Bazley against Temple for masses 1, 1 and 200 and charges −3/4, −1 and 6

In the 3D continuum (ħ = 1), three particles with masses 1, 1 and 200 and charges −3/4, −1 and 6 have
H = p₁²/2 + p₂²/2 + p₃²/400 + 3/(4r₁₂) − 9/(2r₁₃) − 6/r₂₃.
E is the bottom of the spectrum at zero total momentum, with no exchange symmetry imposed.

Final and intermediate bounds are rounded outwards (lower ones down, upper ones up), with the masses around a fixed centre rounded up. Gaps come from the printed bounds.

1. Bazley's projection. Dropping p₃²/400 leaves the masses 1 and 1 around a fixed centre. Without 3/(4r₁₂) the ground state is exp(−9r₁₃/2 − 6r₂₃), at −81/8 − 18 = −225/8, and the next level is 243/32 higher. That alone gives E ≥ −28.125. The bare ground state has ⟨r₁₂⟩ = 3/9 + 3/12 − (3·(9/2)² + 7·(9/2)·6 + 3·6²)/(2·(21/2)³) ≤ 0.4289, so by Cauchy–Schwarz 3/(4r₁₂) is at least (3/4)/0.4289 times its projector. That lifts this one state and leaves the next level where it is.
E ≥ −225/8 + min((3/4)/0.4289, 243/32) ≥ −26.377. It also shows that H's second level is at least −20.532.

2. Unscreened exponents. For ψ = exp(−4.48r₁₃ − 5.97r₂₃),
Hψ/ψ = −27.99492825 + 0.0024/r₁₃ − 0.00015/r₂₃ + 3/(4r₁₂) − 0.133728·cos θ, with θ the angle at 3.
1/r₁₃ has mean and standard deviation 4.48, and 1/r₂₃ has 5.97; cos θ has mean 0 and variance 1/3. These are independent. Particle 2's cloud has the potential 1/r − (5.97 + 1/r)e^(−11.94r), and ⟨1/r₁₂²⟩ = ∫k dk/((1 + k²/80.2816)(1 + k²/142.5636))².
⟨1/r₁₂⟩ = 4.48·5.97·(4.48² + 3·4.48·5.97 + 5.97²)/10.45³ ≈ 3.18623
⟨1/r₁₂²⟩ = 2·26.7456²·55.7113/15.5705² − 8·26.7456⁴·ln(5.97/4.48)/15.5705³ ≈ 17.3967, so Var(1/r₁₂) ≈ 7.2446
⟨1/(r₁₂r₁₃)⟩ = 4.48²·5.97·16.42/10.45² ≈ 18.0165, so their covariance is about 3.7422
⟨1/(r₁₂r₂₃)⟩ = 5.97²·4.48·14.93/10.45² ≈ 21.8300, so their covariance is about 2.8082
⟨cos θ/r₁₂⟩ = 26.7456²/10.45³ ≈ 0.62684
H's mean is −27.99492825 + 0.0024·4.48 − 0.00015·5.97 + (3/4)·3.18623, between −25.596 and −25.595, so E ≤ −25.595. Its variance, about (0.0024·4.48)² + (0.00015·5.97)² + 0.133728²/3 + (9/16)·7.2446 + 0.0036·3.7422 − 0.000225·2.8082 − 0.200592·0.62684, is at most 3.969.
Temple's inequality, mean − variance/(second level − mean), gives E ≥ −25.596 − 3.969/(25.595 − 20.532) ≥ −26.380.

3. Screened exponents. For ψ = exp(−4.1r₁₃ − 5.8r₂₃),
Hψ/ψ = −25.351125 − 0.3795/r₁₃ − 0.171/r₂₃ + 3/(4r₁₂) − 0.1189·cos θ.
1/r₁₃ has mean and standard deviation 4.1, and 1/r₂₃ has 5.8.
⟨1/r₁₂⟩ = 4.1·5.8·(4.1² + 3·4.1·5.8 + 5.8²)/9.9³ ≈ 2.984818
⟨1/r₁₂²⟩ = 2·23.78²·50.45/16.83² − 8·23.78⁴·ln(5.8/4.1)/16.83³ ≈ 15.29475, so Var(1/r₁₂) ≈ 6.3856
⟨1/(r₁₂r₁₃)⟩ = 4.1²·5.8·15.7/9.9² ≈ 15.61798, so their covariance is about 3.3802
⟨1/(r₁₂r₂₃)⟩ = 5.8²·4.1·14/9.9² ≈ 19.70142, so their covariance is about 2.3895
⟨cos θ/r₁₂⟩ = 23.78²/9.9³ ≈ 0.58280
H's mean is −25.351125 − 0.3795·4.1 − 0.171·5.8 + (3/4)·2.984818, between −25.661 and −25.660, so E ≤ −25.660. Its variance, about (0.3795·4.1)² + (0.171·5.8)² + 0.1189²/3 + (9/16)·6.3856 − 0.56925·3.3802 − 0.2565·2.3895 − 0.17835·0.58280, is at most 4.361.
Temple's inequality gives E ≥ −25.661 − 4.361/(25.660 − 20.532) ≥ −26.512.

4. Retuned exponents, aimed at Temple's bound. For ψ = exp(−4.33r₁₃ − 5.9r₂₃),
Hψ/ψ = −26.91334725 − 0.14835/r₁₃ − 0.0705/r₂₃ + 3/(4r₁₂) − 0.127735·cos θ.
1/r₁₃ has mean and standard deviation 4.33, and 1/r₂₃ has 5.9.
⟨1/r₁₂⟩ = 4.33·5.9·(4.33² + 3·4.33·5.9 + 5.9²)/10.23³ ≈ 3.106874
⟨1/r₁₂²⟩ = 2·25.547²·53.5589/16.0611² − 8·25.547⁴·ln(5.9/4.33)/16.0611³ ≈ 16.55159, so Var(1/r₁₂) ≈ 6.8989
⟨1/(r₁₂r₁₃)⟩ = 4.33²·5.9·16.13/10.23² ≈ 17.04947, so their covariance is about 3.5967
⟨1/(r₁₂r₂₃)⟩ = 5.9²·4.33·14.56/10.23² ≈ 20.97017, so their covariance is about 2.6396
⟨cos θ/r₁₂⟩ = 25.547²/10.23³ ≈ 0.60961
H's mean is −26.91334725 − 0.14835·4.33 − 0.0705·5.9 + (3/4)·3.106874, between −25.642 and −25.641, so E ≤ −25.641. Its variance, about (0.14835·4.33)² + (0.0705·5.9)² + 0.127735²/3 + (9/16)·6.8989 − 0.222525·3.5967 − 0.10575·2.6396 − 0.1916025·0.60961, is at most 3.276.
Temple's inequality gives E ≥ −25.642 − 3.276/(25.641 − 20.532) ≥ −26.284.

Result: −26.284 ≤ E ≤ −25.660. Relative to the trial state's total binding, 25.660, the gaps are 9.6% (no repulsion), 2.8% (Bazley), 2.8% (Temple, unscreened exponents), 3.3% (Temple, screened exponents) and 2.4% (Temple, retuned exponents). A large basis gives −25.690 (uncertified), 0.594 above the lower bound and 0.03 below the upper. By Eckart's inequality, the ground state's weight in exp(−4.1r₁₃ − 5.8r₂₃) is at least (25.660 − 20.532)/(26.284 − 20.532) ≥ 0.89.

Second case. Three particles with masses 1, 1 and 200 and charges −3/2, −1 and 6 have
H = p₁²/2 + p₂²/2 + p₃²/400 + 3/(2r₁₂) − 9/r₁₃ − 6/r₂₃.

1. Bazley's projection. Since p₃² = (p₁ + p₂)² = p₁²/2 − p₂² + 2((1/2)p₁ + p₂)², the kinetic energy is at least that of masses 0.998 and 1.01 around a fixed centre. Without 3/(2r₁₂) the ground state is exp(−8.982r₁₃ − 6.06r₂₃), at −40.419 − 18.18 = −58.599, and the next level is 13.635 higher. That alone gives E ≥ −58.599. The bare ground state has ⟨r₁₂⟩ = 3/17.964 + 3/12.12 − (3·8.982² + 7·8.982·6.06 + 3·6.06²)/(2·15.042³) ≤ 0.3069, so by Cauchy–Schwarz 3/(2r₁₂) is at least (3/2)/0.3069 times its projector.
E ≥ −58.599 + min((3/2)/0.3069, 13.635) ≥ −53.712. It also shows that H's second level is at least −44.964.

2. Unscreened exponents. For ψ = exp(−8.96r₁₃ − 5.97r₂₃),
Hψ/ψ = −58.25105625 + 0.0048/r₁₃ − 0.00015/r₂₃ + 3/(2r₁₂) − 0.267456·cos θ, with θ the angle at 3.
1/r₁₃ has mean and standard deviation 8.96, and 1/r₂₃ has 5.97; cos θ has mean 0 and variance 1/3. These are independent. Particle 2's cloud has the potential 1/r − (5.97 + 1/r)e^(−11.94r), and ⟨1/r₁₂²⟩ = ∫k dk/((1 + k²/321.1264)(1 + k²/142.5636))².
⟨1/r₁₂⟩ = 8.96·5.97·(8.96² + 3·8.96·5.97 + 5.97²)/14.93³ ≈ 4.442576
⟨1/r₁₂²⟩ = 2·53.4912²·115.9225/44.6407² − 8·53.4912⁴·ln(8.96/5.97)/44.6407³ ≈ 33.95437, so Var(1/r₁₂) ≈ 14.218
⟨1/(r₁₂r₁₃)⟩ = 8.96²·5.97·20.9/14.93² ≈ 44.93834, so their covariance is about 5.1329
⟨1/(r₁₂r₂₃)⟩ = 5.97²·8.96·23.89/14.93² ≈ 34.22577, so their covariance is about 7.7036
⟨cos θ/r₁₂⟩ = 53.4912²/14.93³ ≈ 0.85978
H's mean is −58.25105625 + 0.0048·8.96 − 0.00015·5.97 + (3/2)·4.442576, between −51.546 and −51.545, so E ≤ −51.545. Its variance, about (0.0048·8.96)² + (0.00015·5.97)² + 0.267456²/3 + (9/4)·14.218 + 0.0144·5.1329 − 0.00045·7.7036 − 0.802368·0.85978, is at most 31.40.
Temple's inequality, mean − variance/(second level − mean), gives E ≥ −51.546 − 31.40/(51.545 − 44.964) ≥ −56.318.

3. Screened exponents. For ψ = exp(−8.7r₁₃ − 5.2r₂₃),
Hψ/ψ = −51.621825 − 0.2565/r₁₃ − 0.774/r₂₃ + 3/(2r₁₂) − 0.2262·cos θ.
1/r₁₃ has mean and standard deviation 8.7, and 1/r₂₃ has 5.2.
⟨1/r₁₂⟩ = 8.7·5.2·(8.7² + 3·8.7·5.2 + 5.2²)/13.9³ ≈ 4.016757
⟨1/r₁₂²⟩ = 2·45.24²·102.73/48.65² − 8·45.24⁴·ln(8.7/5.2)/48.65³ ≈ 27.88627, so Var(1/r₁₂) ≈ 11.752
⟨1/(r₁₂r₁₃)⟩ = 8.7²·5.2·19.1/13.9² ≈ 38.90860, so their covariance is about 3.9628
⟨1/(r₁₂r₂₃)⟩ = 5.2²·8.7·22.6/13.9² ≈ 27.51723, so their covariance is about 6.6301
⟨cos θ/r₁₂⟩ = 45.24²/13.9³ ≈ 0.76208
H's mean is −51.621825 − 0.2565·8.7 − 0.774·5.2 + (3/2)·4.016757, between −51.854 and −51.853, so E ≤ −51.853. Its variance, about (0.2565·8.7)² + (0.774·5.2)² + 0.2262²/3 + (9/4)·11.752 − 0.7695·3.9628 − 2.322·6.6301 − 0.6786·0.76208, is at most 28.68.
Temple's inequality gives E ≥ −51.854 − 28.68/(51.853 − 44.964) ≥ −56.018.

4. Retuned exponents, aimed at Temple's bound. For ψ = exp(−8.86r₁₃ − 5.5r₂₃),
Hψ/ψ = −54.646674 − 0.0957/r₁₃ − 0.4725/r₂₃ + 3/(2r₁₂) − 0.24365·cos θ.
1/r₁₃ has mean and standard deviation 8.86, and 1/r₂₃ has 5.5.
⟨1/r₁₂⟩ = 8.86·5.5·(8.86² + 3·8.86·5.5 + 5.5²)/14.36³ ≈ 4.19537
⟨1/r₁₂²⟩ = 2·48.73²·108.7496/48.2496² − 8·48.73⁴·ln(8.86/5.5)/48.2496³ ≈ 30.3692, so Var(1/r₁₂) ≈ 12.768
⟨1/(r₁₂r₁₃)⟩ = 8.86²·5.5·19.86/14.36² ≈ 41.5815, so their covariance is about 4.4105
⟨1/(r₁₂r₂₃)⟩ = 5.5²·8.86·23.22/14.36² ≈ 30.1795, so their covariance is about 7.1050
⟨cos θ/r₁₂⟩ = 48.73²/14.36³ ≈ 0.80192
H's mean is −54.646674 − 0.0957·8.86 − 0.4725·5.5 + (3/2)·4.19537, between −51.801 and −51.800, so E ≤ −51.800. Its variance, about (0.0957·8.86)² + (0.4725·5.5)² + 0.24365²/3 + (9/4)·12.768 − 0.2871·4.4105 − 1.4175·7.1050 − 0.73095·0.80192, is at most 24.30.
Temple's inequality gives E ≥ −51.801 − 24.30/(51.800 − 44.964) ≥ −55.356.

Result: −53.712 ≤ E ≤ −51.853. Relative to the trial state's total binding, 51.853, the gaps are 13.0% (no repulsion), 3.6% (Bazley), 8.6% (Temple, unscreened exponents), 8.0% (Temple, screened exponents) and 6.8% (Temple, retuned exponents). A large basis gives −51.958 (uncertified). By Eckart's inequality, the ground state's weight in exp(−8.7r₁₃ − 5.2r₂₃) is at least (51.853 − 44.964)/(53.712 − 44.964) ≥ 0.78.